Classical spins with compass, Kitaev and off-diagonal terms on the square lattice, with J₁, K₁, K₂ and Γ₂

The infinite square lattice consists of the integer points (x, y), with metric R² = x² + y². Each site has a classical unit vector S in three dimensions, and each pair of class 1 has the energy J₁ S·S′ + K₁(n·S)(n·S′) and each pair of class 2 has the energy K₂ S_γS′_γ − Γ₂ n_αn_β(S_αS′_β + S_βS′_α). For the separation (x, y) from S to S′, n is the shortest integer vector along (x, y, 0), γ is the axis on which n vanishes, and α, β are the axes on which n is not zero.

class | R² | example | pairs per site
1 | 1 | (0,0) to (1,0) | 2
2 | 2 | (0,0) to (1,1) | 2

Bound the ground-state energy per site, E₀, for (J₁, K₁, K₂, Γ₂) = (−3, −1, −1, −2), (−1, −2, 3, −1), (4, 2, −1, 1) and (1, −5, −1, 2).

Lower bounds given as decimals are rounded down. Gaps come from the printed bounds.

The Luttinger–Tisza method relaxes |S| = 1 on every site to ⟨|S|²⟩ = 1 on average. The energy is then a quadratic form in Fourier modes, so E₀ ≥ min λ(k), where λ is the lowest eigenvalue of Λ = ½ Σ M e^(ik·r), summed over the separations r, with M the matrix of a bond S·MS′. Here k·r = ux + vy. The nonzero upper entries are
Λ(x,x) = J₁(cos u + cos v) + K₁ cos u
Λ(x,y) = 2Γ₂ sin u sin v
Λ(y,y) = J₁(cos u + cos v) + K₁ cos v
Λ(z,z) = J₁(cos u + cos v) + 2K₂ cos u cos v

Symmetric points of the zone, with some exact eigenvalues, are:
k₁ = (0°, 0°): 2J₁ + K₁ (×2), 2J₁ + 2K₂
k₂ = (180°, 0°): −2K₂, −K₁, K₁
k₃ = (180°, 180°): −2J₁ − K₁ (×2), 2K₂ − 2J₁

For (−3, −1, −1, −2), the largest singular value of M is 4 in class 1 and 2 in class 2, so term by term E₀ ≥ −2·4 − 2·2 = −12.
In floating point, λ = −8, −1, 4 at the symmetric points. The least found is −8, at k₁. A grid of N steps along each reciprocal period misses at most B(2π/N)²/8, where B sums bounds on Λ's second derivatives in those phases. With B = 16, the grids N = 8, 64, 8192 (refined only where needed, in interval arithmetic) each have the least λ = −8, and so prove E₀ ≥ −9.3, −8.020, −8.0001.
Parallel spins along (0,0,−1) have energies per site, coupling by coupling, of (−6, 0, −2, 0) and E = −8. So −8.0001 ≤ E₀ ≤ −8. Relative to the size of the upper bound, the gaps were 50% (terms) and 0.0013% (Luttinger–Tisza, all from the grid and rounding).

For (−1, −2, 3, −1), the largest singular value of M is 3 in class 1 and 3 in class 2, so term by term E₀ ≥ −2·3 − 2·3 = −12.
Here λ = −4, −6, 4 at the symmetric points. The least found is −6, at k₂. With B = 14, the grids N = 8, 64, 8192 each have the least λ = −6, and so prove E₀ ≥ −7.1, −6.017, −6.0001.
Collinear spins with periods (1,0), (0,2), pointing along [0,0,−1] at (0,0); [0,0,1] at (0,1), have energies (0, 0, −6, 0) and E = −6. So −6.0001 ≤ E₀ ≤ −6. The gaps were 100% (terms) and 0.0017% (Luttinger–Tisza, all from the grid and rounding).

For (4, 2, −1, 1), the largest singular value of M is 6 in class 1 and 1 in class 2, so term by term E₀ ≥ −2·6 − 2·1 = −14.
Here λ = 6, −2, −10 at the symmetric points. The least found is −10, at k₃. With B = 16, the grids N = 8, 64, 8192 each have the least λ = −10, and so prove E₀ ≥ −11.3, −10.020, −10.0001.
Collinear spins with periods (1,1), (1,−1), pointing along [−1,0,0] at (0,0); [1,0,0] at (1,0), have energies (−8, −2, 0, 0) and E = −10. So −10.0001 ≤ E₀ ≤ −10. The gaps were 40% (terms) and 0.0010% (Luttinger–Tisza, all from the grid and rounding).

For (1, −5, −1, 2), the largest singular value of M is 4 in class 1 and 2 in class 2, so term by term E₀ ≥ −2·4 − 2·2 = −12.
Here λ = −3, −5, −4 at the symmetric points. The least found is −5, at k₂. With B = 16, the grids N = 8, 64, 8192 each have the least λ = −5, and so prove E₀ ≥ −6.3, −5.020, −5.0001.
Collinear spins with periods (1,0), (0,2), pointing along [−1,0,0] at (0,0); [1,0,0] at (0,1), have energies (0, −5, 0, 0) and E = −5. So −5.0001 ≤ E₀ ≤ −5. The gaps were 140% (terms) and 0.0020% (Luttinger–Tisza, all from the grid and rounding).